A strict-correlation bound on the ground state of four electrons hopping on 7 sites of a triangular lattice

A finite lattice model has four spin-polarized electrons, at most one per site. Along two unit vectors at 60°, the sites are A (1,0), B (0,1), C (1,1), D (0,2), E (1,2), F (2,2), G (0,3):

   A
  B C
   D E F
    G

The Coulomb pair energy 120/r is rounded to w = 120, 69, 60, 45 at squared distances r² = 1, 3, 4, 7. An attraction −w to each of D and G (−170 on the site itself) gives the rounded site energies v = A −114, B −180, C −189, D −290, E −240, F −129, G −290. With n_i counting the particles on site i, the Hamiltonian is Ĥ = T + Σ v_i n_i + W, where W is the total repulsion and T hops with amplitude −t = −30 along the bonds AB, AC, BC, BD, CD, CE, DE, DG, EF, EG. E₀ is its lowest eigenvalue.

Bounds are rounded outwards (lower ones down, upper ones up). Gaps come from the printed numbers.

The pair energies are
    B   C   D   E   F   G
A 120 120  69  60  45  45
B     120 120  69  45  60
C         120 120  69  69
D             120  60 120
E                 120 120
F                      69

Upper bounds. Without hopping, a best configuration (list of occupied sites) is ADFG, with repulsion 69 + 45 + 45 + 60 + 120 + 69 = 408 and site energy −823, so E₀ ≤ −415. A trial vector from diagonalizing 35 states gives E₀ ≤ −505.88, with ⟨n⟩ = A 0.52, B 0.36, C 0.19, D 0.89, E 0.32, F 0.72, G 0.98 (rounding makes them total 3.98). Gaps are relative to the 90.88 that hopping gains.

Lower bounds. For any potential u, Ĥ = (T + Σ (v_i + u_i) n_i) + (W − Σ u_i n_i). The first part describes free fermions, and is at least the sum of its lowest filled levels, which are rounded down here. The second is classical, and is at least its minimum over the 35 configurations.
1. Take u = 0. The filled levels sum to −350.53 − 273.54 − 234.32 − 206.14 = −1064.53. The classical minimum is 384, at ABFG. So E₀ ≥ −680.53 (gap 192%).
2. Take u = −v, which leaves bare hopping. The filled levels sum to −97.12 − 41.76 − 9.50 + 17.60 = −130.78. The classical minimum is 408 − 823 = −415, at ADFG (tied with BDFG). So E₀ ≥ −545.78 (gap 44%).
3. Take the mean field of the trial occupations, Σ_{j≠i} w_ij ⟨n_j⟩, rounded and shifted: u = (11, 93, 156, 89, 178, 0, 41). The filled levels sum to −274.91 − 203.41 − 139.02 − 131.43 = −748.77. The classical minimum is 558 − 468 = 90, at BCEG. So E₀ ≥ −658.77 (gap 168%).
4. Maximize over u, which is Kohn–Sham theory with the strictly correlated functional, and round: u = (0, 66, 99, 141, 148, 22, 88). The filled levels sum to −236.48 − 182.74 − 131.20 − 121.62 = −672.04. The classical minimum is 534 − 377 = 157, at ADEG (tied with ADFG, BCEG, BCFG, BDEF, BDFG and CDFG). So E₀ ≥ −515.04 (gap 10%).

Before u is rounded, mixtures of the free ground states and of the classical minima share one density, A 0.60, B 0.36, C 0.24, D 0.81, E 0.36, F 0.66, G 0.98 (uncertified; rounding makes them total 4.01). The determinant of the filled levels is itself a trial state, with energy at most −501.6. The gap of 9.16 has two sources: the trial vector lies 2.74 above step 4's sum of levels and 6.42 above its classical minimum. Eight of the vector's likeliest configurations are
configuration | repulsion W | Σu | W − Σu above its minimum | probability
ADFG | 69 + 45 + 45 + 60 + 120 + 69 = 408 | 251 | 0 | 0.299
BDFG | 120 + 45 + 60 + 60 + 120 + 69 = 474 | 317 | 0 | 0.219
ADEG | 69 + 60 + 45 + 120 + 120 + 120 = 534 | 377 | 0 | 0.132
CDFG | 120 + 69 + 69 + 60 + 120 + 69 = 507 | 350 | 0 | 0.110
BDEG | 120 + 69 + 60 + 120 + 120 + 120 = 609 | 443 | 9 | 0.080
CDEG | 120 + 120 + 69 + 120 + 120 + 120 = 669 | 476 | 36 | 0.030
ACFG | 120 + 45 + 45 + 69 + 69 + 69 = 417 | 209 | 51 | 0.022
ABFG | 120 + 45 + 45 + 45 + 60 + 69 = 384 | 176 | 51 | 0.019

Changing the hopping, with u optimized anew and each gap relative to that hopping's gain:
t | E₀ ≥, with u = 0 | E₀ ≥, best u | E₀ ≤ | gap
2 | −625.6 | −417.795 | −417.667 | 4.8%
8 | −632.2 | −433.14 | −431.33 | 11%
20 | −655.4 | −475.83 | −469.62 | 11%
30 | −680.6 | −515.04 | −505.88 | 10%
80 | −844.4 | −722.79 | −705.43 | 6.0%
200 | −1326.2 | −1235.95 | −1214.70 | 2.7%